Choosing N-representability conditions beyond P, Q and G: three S–H σ bonds of the sulfonium ion

The sulfonium ion (H₃S⁺, SMILES [SH3+]). Bond lengths in Å: S–H2, S–H3, S–H4 1.36. We keep 6 electrons in 6 localized RHF/cc-pVDZ orbitals, and freeze the other 12. Filled in the mean field: 1 = σ(S–H2), 2 = σ(S–H3), 3 = σ(S–H4). Empty: 4 = σ*(S–H2), 5 = σ*(S–H3), 6 = σ*(S–H4).

H = Σ h_pq E_pq + ½ Σ (pq|rs)(E_pq E_rs − δ_qr E_ps), where E_pq = a_p†a_q + b_p†b_q, and a and b annihilate up and down electrons. Our bounds are for this finite model, defined by these rounded integrals, with h_pq = h_qp, (pq|rs) = (qp|rs) = (rs|pq) and all others zero. Repulsion integrals under 12 were replaced by their mean field. All energies are in millihartree.
h11 = −3114, h22 = −3114, h33 = −3114, h44 = −2282, h55 = −2282, h66 = −2282, h12 = −149, h13 = −149, h14 = −191, h15 = −69, h16 = −69, h23 = −149, h24 = −69, h25 = −191, h26 = −69, h34 = −69, h35 = −69, h36 = −191, h45 = 27, h46 = 27, h56 = 27
(11|11) = 642, (11|22) = 374, (11|33) = 374, (11|44) = 546, (11|55) = 350, (11|66) = 350, (22|22) = 642, (22|33) = 374, (22|44) = 350, (22|55) = 546, (22|66) = 350, (33|33) = 642, (33|44) = 350, (33|55) = 350, (33|66) = 546, (44|44) = 533, (44|55) = 328, (44|66) = 328, (55|55) = 533, (55|66) = 328, (66|66) = 533
(12|12) = 16, (13|13) = 16, (14|14) = 130, (15|15) = 15, (16|16) = 15, (23|23) = 16, (24|24) = 15, (25|25) = 130, (26|26) = 15, (34|34) = 15, (35|35) = 15, (36|36) = 130, (45|45) = 12, (46|46) = 12, (56|56) = 12
(11|12) = 20, (11|13) = 20, (11|14) = −37, (11|15) = 17, (11|16) = 17, (11|24) = 26, (11|25) = 64, (11|34) = 26, (11|36) = 64, (22|12) = 20, (22|14) = 64, (22|15) = 26, (22|23) = 20, (22|24) = 17, (22|25) = −37, (22|26) = 17, (22|35) = 26, (22|36) = 64, (33|13) = 20, (33|14) = 64, (33|16) = 26, (33|23) = 20, (33|25) = 64, (33|26) = 26, (33|34) = 17, (33|35) = 17, (33|36) = −37, (44|14) = −68, (44|24) = 17, (44|25) = 56, (44|34) = 17, (44|36) = 56, (55|14) = 56, (55|15) = 17, (55|25) = −68, (55|35) = 17, (55|36) = 56, (66|14) = 56, (66|16) = 17, (66|25) = 56, (66|26) = 17, (66|36) = −68
(12|15) = 14, (12|24) = 14, (13|16) = 14, (13|34) = 14, (14|25) = 23, (14|36) = 23, (15|45) = 12, (16|46) = 12, (23|26) = 14, (23|35) = 14, (24|45) = 12, (25|36) = 23, (26|56) = 12, (34|46) = 12, (35|56) = 12

How cheaply can we bound the energy E of the lowest singlet to within 0.07? The variational 2-RDM (two-electron reduced density matrix) lower bound, or bootstrap, is a semidefinite program. Its unknowns are the one- and two-body moments (expectation values), and it minimizes ⟨H⟩ under conditions that the true state meets. The moments that it finds, the minimizer, need not be those of any state. They can be taken real, and averaged over spin rotations. We start with the sum rules ⟨N⟩ = 6, ⟨E_pq N⟩ = 6⟨E_pq⟩ and ⟨S²⟩ = 0, and with ⟨O†O⟩ ≥ 0 for every O that removes two electrons (the P condition), adds two (Q) or moves one (G). At each step we try further conditions, going on to larger ones, up to a limit, if none gains much. We shortlist them by their results, and from that list keep the cheapest that meets the target, or else the cheapest that gains at least half as much as the best.

For orbital 1, say, α1 = a1†a1, β1 = b1†b1, α1′ = 1 − α1, n1 = E11, m1 = 2 − n1, S1 is its spin, and s1 projects on single occupation. A configuration lists the number of electrons in each orbital. The upper bound comes from a trial state, here the lowest singlet eigenvector, at −12407.432. Its main configurations, with their weights rounded down, are 222000 96.9%, 022200 0.89%, 202020 0.89%, 220002 0.89%, 112110 0.05%, 121101 0.05%. Numbers are computed in floating point unless they are called proved. Proved bounds are rounded outwards. Unproved energies and gains can be off by 1 in their last digit, as we round them so that they add up. Working uses the printed numbers, an expectation value given without working uses the unrounded moments, and a 0 may be a small number rounded.

Step 1. P, Q and G give −12408.882, which leaves a gap of 1.450. We show a few of the moments, rounded, in units of 10⁻⁴. We mostly pick ones that differ a lot from the trial state's, or that a test below depends on.
moment | meaning | trial state | minimizer
m3n6 | holes in σ(S–H4) times electrons in σ*(S–H4) | 384 | 411
n4n5 | electrons in σ*(S–H2) times electrons in σ*(S–H3) | 10 | 61
n4n6 | electrons in σ*(S–H2) times electrons in σ*(S–H4) | 10 | 61
n5n6 | electrons in σ*(S–H3) times electrons in σ*(S–H4) | 10 | 61
E31² | a pair from σ(S–H2) to σ(S–H4) | 30 | 86
E51² | a pair from σ(S–H2) to σ*(S–H3) | −150 | −401
E61² | a pair from σ(S–H2) to σ*(S–H4) | −150 | −401
Against the trial state, the minimizer changes the terms of H that move no electrons by +2.00. Among the others, it saves most on moving a pair from σ(S–H2) to σ*(S–H3) (−0.38), then a pair from σ(S–H2) to σ*(S–H4) (−0.38), then a pair from σ(S–H3) to σ*(S–H2) (−0.38).
With K = n4 + n5 + n6 electrons excited, ⟨K(K − 1)⟩/⟨K⟩ would be 1 for double excitations alone. It is 1.04 in the trial state and 1.53 in the minimizer, whose excitations come in larger bunches.

Erdahl's T1 condition is ⟨O†O + OO†⟩ ≥ 0 for any sum O of products of three annihilators. The three-body terms cancel. T2 is like T1, but for products of a creator followed by two annihilators. The negative eigenvalues of the whole T1 matrix, over spin orbitals, add up to −581 in those units, with most weight on products of the orbitals 124 (6%), 125 (6%), 134 (6%) and 136 (6%). Those of T2 add up to −3151, led by 1†25 (3%), 1†36 (3%), 2†14 (3%) and 2†36 (3%).

To find the numbered tests, we scan thousands of simple inequalities at the minimizer, and pick a few that it breaks, favouring short ones with a large estimated gain. For contrast, we sometimes add one that it meets.

(1) This tests the amplitude for moving a pair from σ(S–H2) to σ(S–H4) with the T1 operators u = a3b3a6, v = a1b1a6 and w = a2b2a6, writing (u,v) for ⟨u†v + vu†⟩.
(u,u) = ⟨α3β3α6 + α3′β3′α6′⟩ = ⟨α6 + α3′β3′ − α3′α6 − β3′α6⟩ = 107 + 101 − 104 − 101 = 3
(v,v) = ⟨α1β1α6 + α1′β1′α6′⟩ = ⟨α6 + α1′β1′ − α1′α6 − β1′α6⟩ = 107 + 101 − 17 − 16 = 175
(w,w) = ⟨α2β2α6 + α2′β2′α6′⟩ = ⟨α6 + α2′β2′ − α2′α6 − β2′α6⟩ = 107 + 101 − 17 − 16 = 175
(u,v) = ⟨a3†b3†b1a1⟩ = 43
(u,w) = ⟨a3†b3†b2a2⟩ = 43
(v,w) = ⟨a2†b2†b1a1⟩ = 43
For O = 7u − v − w, (O,O) = 49(3) + 175 + 175 − 14(43) − 14(43) + 2(43) = −621, which is impossible. The trial state gives 114.

Braces limit O to some orbitals. Three sets in braces give the orbitals for each of O's three factors.
A condition's cost is its number of Lagrange multipliers: one for an equation or inequality, and r(r + 1)/2 for each spin block with r rows, which makes 2034 for P, Q and G. Its least eigenvalue is that of its matrix at the current minimizer, in the moments' units, with a row for each distinct product of operators. Its gain is the rise in the bound when we add it and solve again.
To search for good orbitals for a type of condition, we estimate the gains of many choices, solve with up to three of the most promising, and list the best. Other candidates may just take the orbitals of a numbered test. In all we solve with 13 conditions, and list 5.
condition | cost | least eigenvalue | gain
T1 on {2,3,6} | 37 | −7.5 | 0.140
T2 on {1,2} | 39 | 2.8 | 0.000
T1 on {4}{1,2,5}{1,2,5} | 51 | −7.8 | 0.128
T1 on {6}{1,2,3}{1,2,3} | 51 | −15 | 0.339
T2 on {1,2,3}†{6}{1,3} | 99 | −9.4 | 0.057
We keep T1 on {6}{1,2,3}{1,2,3}, and the gap falls to 1.111.

Step 2.
moment | meaning | trial state | minimizer
m1n5 | holes in σ(S–H2) times electrons in σ*(S–H3) | 16 | 58
m2n5 | holes in σ(S–H3) times electrons in σ*(S–H3) | 384 | 406
n4n5 | electrons in σ*(S–H2) times electrons in σ*(S–H3) | 10 | 65
E21² | a pair from σ(S–H2) to σ(S–H3) | 30 | 83
E51² | a pair from σ(S–H2) to σ*(S–H3) | −150 | −418
⟨K(K − 1)⟩/⟨K⟩ is 1.36, against 1.04 in the trial state.

The negative eigenvalues of T1 add up to −434, led by 124 (10%), 125 (10%), 346 (9%) and 356 (9%). Those of T2 add up to −1967, led by 4†25 (5%), 5†14 (5%), 1†25 (3%) and 2†14 (3%).

(2) Let T = S4 + S5 + S6, the spin of σ*(S–H2), σ*(S–H3) and σ*(S–H4), and X = s6 − s4 − s5. If just 6 is singly occupied, X = 1 and a spin is left over, so T² ≥ ¾. Otherwise X ≤ 0. So T² ≥ ¾X.
⟨T² − ¾X⟩ = ⟨(3/2) s4 + (3/2) s5 + 2 S4·S5 + 2 S4·S6 + 2 S5·S6⟩ = (3/2)(10) + (3/2)(10) + 2(−1) + 2(−3) + 2(−3) = 16, so it holds. The trial state gives 34.

(3) This tests the amplitude for moving a pair from σ(S–H2) to σ(S–H3) with the T1 operators u = a2b2a5, v = a1b1a5 and w = a3b3a5.
(u,u) = ⟨α2β2α5 + α2′β2′α5′⟩ = ⟨α5 + α2′β2′ − α2′α5 − β2′α5⟩ = 106 + 99 − 103 − 99 = 3
(v,v) = ⟨α1β1α5 + α1′β1′α5′⟩ = ⟨α5 + α1′β1′ − α1′α5 − β1′α5⟩ = 106 + 99 − 14 − 15 = 176
(w,w) = ⟨α3β3α5 + α3′β3′α5′⟩ = ⟨α5 + α3′β3′ − α3′α5 − β3′α5⟩ = 106 + 98 − 13 − 14 = 177
(u,v) = ⟨a2†b2†b1a1⟩ = 42
(u,w) = ⟨a3†b3†b2a2⟩ = 27
(v,w) = ⟨a3†b3†b1a1⟩ = 27
For O = 7u − v − w, (O,O) = 49(3) + 176 + 177 − 14(42) − 14(27) + 2(27) = −412, which is impossible. The trial state gives 114. Mixing in 412/526 ≈ 78% of the trial state would repair it, so alone it can close at most that much of the gap.

T2′ extends T2 by letting each of its two squares add its own single annihilators, on any of the same orbitals, to O. Doublet or quartet limits O to that spin. We can ask that a few orbitals have a positive reduced density matrix, with only the electron numbers and spins that the other orbitals can complete. Its higher moments are new unknowns, shared with any other condition on those orbitals. A density matrix has a row for each allowed state. Higher moments are chosen to make the least eigenvalue as large as possible, even where kept conditions share them.
We solve with 14 conditions, and list 7.
condition | cost | least eigenvalue | gain
(3) alone | 1 | – | 0.169
doublet T1 on {5}{1,2}{1,2,5} | 21 | −7.0 | 0.125
T1 on {5}{1,2}{1,2,5} | 22 | −7.0 | 0.125
T1 on {5}{1,2,3}{1,2,3} | 51 | −9.8 | 0.198
T2 on {2,4,5}†{2}{4,5} | 99 | −10 | 0.081
density matrix of {4,5,6} | 105 | −0.17 | 0.001
T2′ on {1,3,5}†{2}{5} | 111 | −0.94 | 0.003
We keep (3) alone, and the gap falls to 0.942.

Step 3. The unit is now 10⁻⁵.
moment | meaning | trial state | minimizer
m1n4 | holes in σ(S–H2) times electrons in σ*(S–H2) | 3842 | 4014
m3n4 | holes in σ(S–H4) times electrons in σ*(S–H2) | 158 | 505
n4n5 | electrons in σ*(S–H2) times electrons in σ*(S–H3) | 102 | 475
E21² | a pair from σ(S–H2) to σ(S–H3) | 298 | 581
E63² | a pair from σ(S–H4) to σ*(S–H4) | −19004 | −19188
⟨K(K − 1)⟩/⟨K⟩ is 1.28, against 1.04 in the trial state.

The negative eigenvalues of T1 add up to −3470, led by 124 (11%), 134 (11%), 256 (10%) and 356 (10%). Those of T2 add up to −15578, led by 5†14 (4%), 6†14 (4%), 1†36 (3%) and 4†14 (3%).

(4) This tests the amplitude for moving a pair from σ(S–H2) to σ(S–H3) with the T1 operators u = a1b1a4, v = a2b2a4 and w = a3b3a4.
(u,u) = ⟨α1β1α4 + α1′β1′α4′⟩ = ⟨α4 + α1′β1′ − α1′α4 − β1′α4⟩ = 1052 + 974 − 1027 − 980 = 19
(v,v) = ⟨α2β2α4 + α2′β2′α4′⟩ = ⟨α4 + α2′β2′ − α2′α4 − β2′α4⟩ = 1052 + 978 − 119 − 120 = 1791
(w,w) = ⟨α3β3α4 + α3′β3′α4′⟩ = ⟨α4 + α3′β3′ − α3′α4 − β3′α4⟩ = 1052 + 982 − 125 − 128 = 1781
(u,v) = ⟨a2†b2†b1a1⟩ = 290
(u,w) = ⟨a3†b3†b1a1⟩ = 280
(v,w) = ⟨a3†b3†b2a2⟩ = 185
For O = 9u − v − w, (O,O) = 81(19) + 1791 + 1781 − 18(290) − 18(280) + 2(185) = −4779, which is impossible. The trial state gives 788.

We solve with 28 conditions, and list 12.
condition | cost | least eigenvalue | gain
(4) alone | 1 | – | 0.119
T1 on {1,2} | 3 | 97951 | 0.000
T2 on {4,5,6}†{1}{4} | 27 | −29 | 0.002
doublet T1 on {1,2,4} | 36 | −32 | 0.047
T1 on {4}{1,2,3}{1,2,3} | 51 | −63 | 0.130
T1 on {5}{1,2,3}{1,2,3} | 51 | −15 | 0.029
density matrix of {1,4,5} | 105 | −4.4 | 0.082
T2′ on {1,5,6}†{1}{4} | 111 | −35 | 0.003
quartet T2 on {2,4,6}†{1,4,6}{3,4,6} | 171 | −70 | 0.030
T1 on {1,2,3,4} | 220 | −71 | 0.187
T1 on {4,5}{1,2,3}{1,2,3,4,5} | 510 | −95 | 0.278
T2 on {1,3,4,6}†{1,6}{3,4} | 664 | −29 | 0.041
The last addition has cut the gain of T1 on {5}{1,2,3}{1,2,3} from 0.198 to 0.029. We keep T1 on {1,2,3,4}, and the gap falls to 0.755.

Step 4. The unit is now 10⁻⁴.
moment | meaning | trial state | minimizer
m1m3 | holes in σ(S–H2) times holes in σ(S–H4) | 13 | 48
m3n5 | holes in σ(S–H4) times electrons in σ*(S–H3) | 16 | 50
n5n6 | electrons in σ*(S–H3) times electrons in σ*(S–H4) | 10 | 49
E41² | a pair from σ(S–H2) to σ*(S–H2) | −1900 | −1918
E52² | a pair from σ(S–H3) to σ*(S–H3) | −1900 | −1916
Against the trial state, the minimizer changes the terms of H that move no electrons by +1.78. Among the others, it saves most on moving a pair from σ(S–H2) to σ*(S–H2) (−0.23), then a pair from σ(S–H3) to σ*(S–H3) (−0.20), then two electrons from σ(S–H3) and σ(S–H4) to σ*(S–H3) and σ*(S–H4) (−0.19).
⟨K(K − 1)⟩/⟨K⟩ is 1.30, against 1.04 in the trial state.

The negative eigenvalues of T1 add up to −268, led by 235 (12%), 146 (11%), 125 (9%) and 346 (8%). Those of T2 add up to −1157, led by 6†25 (4%), 3†14 (3%), 1†36 (3%) and 4†25 (3%).

We solve with 27 conditions, and list 10.
condition | cost | least eigenvalue | gain
T1 on {1,2,5} | 37 | −1.4 | 0.004
T2 on {5,6}†{1,2}{5,6} | 172 | −5.1 | 0.012
doublet T1 on {2,3,5,6} | 210 | −5.6 | 0.044
T2 on {2,5,6} | 423 | −3.3 | 0.007
T1 on {4,5}{1,2,3}{1,2,3,4,5} | 510 | −5.9 | 0.114
T1 on {2,4,5}{1,3,4,5}{2,3,4,5} | 685 | −6.2 | 0.159
doublet T1 on {1,5,6}{1,2,3,5}{2,3,5,6} | 741 | −7.9 | 0.213
density matrix of {1,2,3,5} | 860 | −0.26 | 0.250
T1 on {1,2,3,5,6} | 875 | −7.9 | 0.304
T2 on {1,2,3,4,5,6}†{2,6}{3,5} | 1476 | −4.4 | 0.041
We keep T1 on {2,4,5}{1,3,4,5}{2,3,4,5}, and the gap falls to 0.596.

Step 5. The unit is now 10⁻⁵.
moment | meaning | trial state | minimizer
m1n6 | holes in σ(S–H2) times electrons in σ*(S–H4) | 158 | 553
n4n6 | electrons in σ*(S–H2) times electrons in σ*(S–H4) | 102 | 493
n5n6 | electrons in σ*(S–H3) times electrons in σ*(S–H4) | 102 | 476
E64 | an electron from σ*(S–H2) to σ*(S–H4) | −161 | −297
E61E43 | electrons from σ(S–H2) to σ*(S–H4) and from σ(S–H4) to σ*(S–H2) | 2122 | 1603
⟨K(K − 1)⟩/⟨K⟩ is 1.35, against 1.04 in the trial state.

The negative eigenvalues of T1 add up to −2407, led by 136 (10%), 236 (9%), 134 (9%) and 146 (8%). Those of T2 add up to −9501, led by 6†14 (4%), 6†25 (4%), 6†36 (4%) and 5†36 (3%).

(5) This tests the amplitude for moving an electron from σ*(S–H2) to σ*(S–H4) with the T1 operators u = a1a3a4, v = a1a3a6 and w = a1a2a5.
(u,u) = ⟨α1α3α4 + α1′α3′α4′⟩ = ⟨α4 + α1′α3′ − α1′α4 − α3′α4⟩ = 1052 + 103 − 1016 − 119 = 20
(v,v) = ⟨α1α3α6 + α1′α3′α6′⟩ = ⟨α6 + α1′α3′ − α1′α6 − α3′α6⟩ = 1068 + 103 − 129 − 1021 = 21
(w,w) = ⟨α1α2α5 + α1′α2′α5′⟩ = ⟨α5 + α1′α2′ − α1′α5 − α2′α5⟩ = 1049 + 94 − 109 − 1015 = 19
(u,v) = ⟨a6†a4 − a6†a4α1′ − a6†a4α3′⟩ = −149 − (−47) − (−55) = −47
(u,w) = ⟨a2†a5†a4a3⟩ = −6
(v,w) = ⟨a3†a6†a5a2⟩ = −12
For O = 2u + 2v + w, (O,O) = 4(20) + 4(21) + 19 + 8(−47) + 4(−6) + 4(−12) = −265, which is impossible. The trial state gives 109. So alone it can close at most 265/374 ≈ 71% of the gap.

(6) W = 3 S2·S5 − 5 S3·S5 vanishes unless σ*(S–H3) has an unpaired electron. If only orbital 2 has one too, W ≥ −9/4, and if only 3 has, W ≥ −5/4. If both have, W is −½ in the quartet and −3 or 4 in the doublets. So W ≥ −3 s5.
⟨3 s5 + 3 S2·S5 − 5 S3·S5⟩ = 3(141) + 3(−84) − 5(23) = 56, so it holds. The trial state gives 102.

We solve with 17 conditions, and list 8.
condition | cost | least eigenvalue | gain
(5) alone | 1 | – | 0.007
(5) with any coefficients | 6 | −30 | 0.007
T2 on {2,5,6} | 423 | −21 | 0.005
T2′ on {1,3,4,5,6}†{1}{4,6} | 520 | −46 | 0.011
T1 on {1,2,3,4,6} | 875 | −88 | 0.194
T1 on {1,2,3,5,6} | 875 | −77 | 0.180
T2 on {3,6}†{4,5,6}{1,2,3,4,6} | 1678 | −80 | 0.033
doublet T1 on {3,5,6}{2,3,4,5}{1,2,4,5,6} | 1711 | −100 | 0.193
We keep T1 on {1,2,3,4,6}, and the gap falls to 0.402.

Step 6.
moment | meaning | trial state | minimizer
m1n5 | holes in σ(S–H2) times electrons in σ*(S–H3) | 158 | 411
m2n6 | holes in σ(S–H3) times electrons in σ*(S–H4) | 158 | 475
n5n6 | electrons in σ*(S–H3) times electrons in σ*(S–H4) | 102 | 401
E52² | a pair from σ(S–H3) to σ*(S–H3) | −19004 | −19119
E45E64 | electrons from σ*(S–H3) to σ*(S–H2) and from σ*(S–H2) to σ*(S–H4) | 10 | −197
⟨K(K − 1)⟩/⟨K⟩ is 1.28, against 1.04 in the trial state.

The negative eigenvalues of T1 add up to −1563, led by 235 (13%), 236 (12%), 146 (12%) and 145 (12%). Those of T2 add up to −6701, led by 6†25 (5%), 5†36 (5%), 5†25 (4%) and 5†56 (4%).

(7) This tests the amplitude for moving an electron from σ*(S–H3) to σ*(S–H4) with the T1 operators u = a1a4a5 and v = a1a4a6.
(u,u) = ⟨α1α4α5 + α1′α4′α5′⟩ = ⟨α1′ − α1′α4 − α1′α5 + α4α5⟩ = 1043 − 1007 − 98 + 81 = 19
(v,v) = ⟨α1α4α6 + α1′α4′α6′⟩ = ⟨α1′ − α1′α4 − α1′α6 + α4α6⟩ = 1043 − 1007 − 91 + 75 = 20
(u,v) = ⟨−a6†a5α1′ + a6†a5α4⟩ = −9 + 57 = 48
For O = u − v, (O,O) = 19 + 20 − 2(48) = −57, which is impossible. The trial state gives 34.

(8) The spin of σ(S–H3) can couple to σ*(S–H4) only while that holds one electron, and S2·S6 is −¾ in a singlet and ¼ in a triplet. So S2·S6 ≤ ¼ s6.
⟨¼ s6 − S2·S6⟩ = ¼(141) − 19 = 16.25, so it holds. The trial state gives 29.

We solve with 19 conditions, and list 10.
condition | cost | least eigenvalue | gain
T1 on {1,4,5,6} | 220 | −66 | 0.008
density matrix of {2,3,5,6} | 860 | −2.9 | 0.066
T1 on {1,2,3,5,6} | 875 | −83 | 0.072
T1 on {2,5}{1,3,4,6}{2,3,4,5,6} | 1217 | −73 | 0.035
T2′ on {2,4,5,6}†{1,2,3}{1,2,3} | 1254 | −53 | 0.034
T2 on {2,3,5,6}†{5,6}{2,3,5,6} | 1386 | −79 | 0.026
doublet T1 on {3,5,6}{2,3,4,5}{1,2,4,5,6} | 1711 | −95 | 0.076
doublet T1 on {1,2,5}{2,3,4,5}{1,3,4,5,6} | 1711 | −89 | 0.109
all of T1 | 2695 | −101 | 0.223
T2 on {4,5,6}†{1,2,3,5}{2,4,5,6} | 4350 | −81 | 0.080
We keep all of T1, and the gap falls to 0.179.

Step 7.
moment | meaning | trial state | minimizer
n4n5 | electrons in σ*(S–H2) times electrons in σ*(S–H3) | 102 | 179
n4n6 | electrons in σ*(S–H2) times electrons in σ*(S–H4) | 102 | 179
n5n6 | electrons in σ*(S–H3) times electrons in σ*(S–H4) | 102 | 179
E51E42 | electrons from σ(S–H2) to σ*(S–H3) and from σ(S–H3) to σ*(S–H2) | 2122 | 1686
E61E43 | electrons from σ(S–H2) to σ*(S–H4) and from σ(S–H4) to σ*(S–H2) | 2122 | 1686
Against the trial state, the minimizer changes the terms of H that move no electrons by +0.534. Among the others, it saves most on moving two electrons from σ(S–H2) and σ(S–H3) to σ*(S–H2) and σ*(S–H3) (−0.094), then two electrons from σ(S–H2) and σ(S–H4) to σ*(S–H2) and σ*(S–H4) (−0.094), then two electrons from σ(S–H3) and σ(S–H4) to σ*(S–H3) and σ*(S–H4) (−0.094).

The negative eigenvalues of T2 add up to −614, led by 4†14 (7%), 5†25 (7%), 6†36 (7%) and 1†14 (5%).

We solve with 7 conditions, and list 6.
condition | cost | least eigenvalue | gain
density matrix of {1,2,3,5} | 860 | −0.27 | 0.014
quartet T2 | 4095 | −7.3 | 0.022
T2 on {1,2,3,4,5,6}†{1,2,3}{4,5,6} | 7371 | −9.8 | 0.021
T2′ on {1,2,3,4,5,6}†{1,2,3}{4,5,6} | 8745 | −13 | 0.034
T2′ on {1,2,3,5,6} | 10455 | −17 | 0.020
all of T2 | 27531 | −26 | 0.167
We keep all of T2, and the gap falls to 0.012.

These seven additions cost 32058, and meet the target. Leaving out each addition in turn would lose 0.000, 0.000, 0.000, 0.000, 0.000, 0.002 and 0.167. So all of T1, the costliest that the target can spare, could now be dropped, which would save 2695 and leave a gap of 0.014. For comparison, P, Q and G would leave 0.179 with all of T1 at a cost of 2695, or 0.014 with all of T2′ at a cost of 30201.

For the conditions that we kept, the Lagrange multipliers write H as a constant plus terms with nonnegative expectation values (a sum-of-squares certificate, too long to print). Rounding them and the trial state, checking in exact arithmetic and rounding the result outwards proves −12407.445 ≤ E ≤ −12407.431.
Evaluating the certificate in the trial state shows where the remaining gap is, rounded so as to add up: 0.003 in G, 0.001 in all of T1 and 0.008 in all of T2. The other conditions have under 0.001 each.